Barta and Temple with polynomials for a Coulomb-plus-linear potential in a ball

(a) A particle in the unit ball, with ψ = 0 on the boundary, has H = −∇² + V with V = 12r − 2/r (ħ²/2m = 1). E₀ is its lowest energy with angular momentum ℓ = 1. Enclose E₀.
(b) As in (a), with V = 12r − 4/r.

Bounds are rounded outwards (lower ones down, upper ones up), the second level without V is rounded down, and energy variances are rounded up. Gaps and percentages come from the rounded numbers as printed.

(a) Writing ψ = rYf(r), with Y a spherical harmonic, makes f a radial function in 5 dimensions, with ∇²f = f″ + 4f′/r and weight r⁴.

If f > 0 inside, Barta's inequality gives E₀ ≥ inf U, where U = Hf/f.

For f = (1 − r)(1 − 2r/3) = 1 − 5r/3 + 2r²/3, Hf = 14/(3r) − 10/3 + 32r/3 − 20r² + 8r³, and
  r(3 − 2r)(U − 22) = 14 − 62r + 80r² − 24r³ = (r − 1/2)²(56 − 24r) ≥ 0
so E₀ ≥ 22.

Without V the second level of this sector is j² > 59, with j the second zero of the Bessel function of order 3/2. As for hydrogen, −(1/12)∇² − 2/r ≥ −(1/2)²/(1/12) = −3, which leaves 11/12 of the kinetic energy. As
  V + 2/r = 12r ≥ 0
H's second level is E₁ ≥ 649/12 − 3 > 51 = ρ. If E₁ ≥ ρ, then (H − E₀)(H − ρ) ≥ 0, so a state of mean energy η < ρ and variance σ² gives Temple's bounds η − σ²/(ρ − η) ≤ E₀ ≤ η.

For f = 1 − 5r/3 + 2r²/3, (H − 23)f = 14/(3r) − 79/3 + 49r − 106r²/3 + 8r³. Averaging over the normalized measure, ⟨rⁿ⟩ = 5/(n + 5). Then
  ‖f‖² = ⟨1 − 10r/3 + 37r²/9 − 20r³/9 + 4r⁴/9⟩ = 1 − 25/9 + 185/63 − 25/18 + 20/81 = 19/1134
  (f, (H − 23)f) = ⟨14/(3r) − 307/9 + 96r − 1211r²/9 + 896r³/9 − 332r⁴/9 + 16r⁵/3⟩ = 35/6 − 307/9 + 80 − 865/9 + 560/9 − 1660/81 + 8/3 = 1/162
  ‖(H − 23)f‖² = ⟨196/(9r²) − 2212/(9r) + 10357/9 − 26194r/9 + 39029r²/9 − 3884r³ + 18292r⁴/9 − 1696r⁵/3 + 64r⁶⟩ = 980/27 − 2765/9 + 10357/9 − 65485/27 + 195145/63 − 4855/2 + 91460/81 − 848/3 + 320/11 = 1013/12474
so η = 23 + (1/162)/(19/1134) = 444/19 and σ² = (1013/12474)/(19/1134) − (7/19)² < 4.72. Thus E₀ ≥ 444/19 − 4.72/(51 − 444/19) > 23.197.

So 23.197 ≤ E₀ ≤ 23.369, a gap of 0.84% of the kinetic energy (20.5). Numerically (uncertified) E₀ ≈ 23.3307. On the same scale the lower bounds 22.000 and 23.197 miss it by 6.5% and 0.65%, and the upper by 0.19%.

(b) For f = (1 − r)(1 − 2r/3) = 1 − 5r/3 + 2r²/3, Hf = 8/(3r) + 28r/3 − 20r² + 8r³, and
  r(3 − 2r)(U − 35/2) = 8 − 89r/2 + 71r² − 24r³ = (r − 3/8)²(303/8 − 24r) + (121/8)(r − 37/88)² ≥ 0
so E₀ ≥ 35/2 = 17.5.

For f = (1 − r)(1 − r + r²/4) = 1 − 2r + 5r²/4 − r³/4, Hf = 4/r − 9/2 + 23r/2 − 23r² + 15r³ − 3r⁴, and
  r(2 − r)²(U − 92/5) = 16 − 378r/5 + 588r²/5 − 332r³/5 + 12r⁴ = (r − 1/2)²[(1 − r)(212/5 − 12r) + 8/5] + (81/5)(r − 5/9)² ≥ 0
so E₀ ≥ 92/5 = 18.4.

As for hydrogen, −(1/6)∇² − 4/r ≥ −1²/(1/6) = −6, which leaves 5/6 of the kinetic energy. As
  V + 4/r = 12r ≥ 0
H's second level is E₁ ≥ 295/6 − 6 > 43 = ρ.

For f = 1 − 5r/3 + 2r²/3, (H − 19)f = 8/(3r) − 19 + 41r − 98r²/3 + 8r³. Averaging over the normalized measure, ⟨rⁿ⟩ = 5/(n + 5). Then
  ‖f‖² = ⟨1 − 10r/3 + 37r²/9 − 20r³/9 + 4r⁴/9⟩ = 1 − 25/9 + 185/63 − 25/18 + 20/81 = 19/1134
  (f, (H − 19)f) = ⟨8/(3r) − 211/9 + 670r/9 − 341r²/3 + 808r³/9 − 316r⁴/9 + 16r⁵/3⟩ = 10/3 − 211/9 + 1675/27 − 1705/21 + 505/9 − 1580/81 + 8/3 = 4/567
  ‖(H − 19)f‖² = ⟨64/(9r²) − 304/(3r) + 1739/3 − 15590r/9 + 2965r² − 8948r³/3 + 15508r⁴/9 − 1568r⁵/3 + 64r⁶⟩ = 320/27 − 380/3 + 1739/3 − 38975/27 + 14825/7 − 11185/6 + 77540/81 − 784/3 + 320/11 = 815/12474
so η = 19 + (4/567)/(19/1134) = 369/19 and σ² = (815/12474)/(19/1134) − (8/19)² < 3.73. Thus E₀ ≥ 369/19 − 3.73/(43 − 369/19) > 19.262.

So 19.262 ≤ E₀ ≤ 19.422, a gap of 0.77% of the kinetic energy (20.8). Numerically (uncertified) E₀ ≈ 19.3550. On the same scale the lower bounds 17.500, 18.400 and 19.262 miss it by 8.9%, 4.6% and 0.45%, and the upper by 0.32%.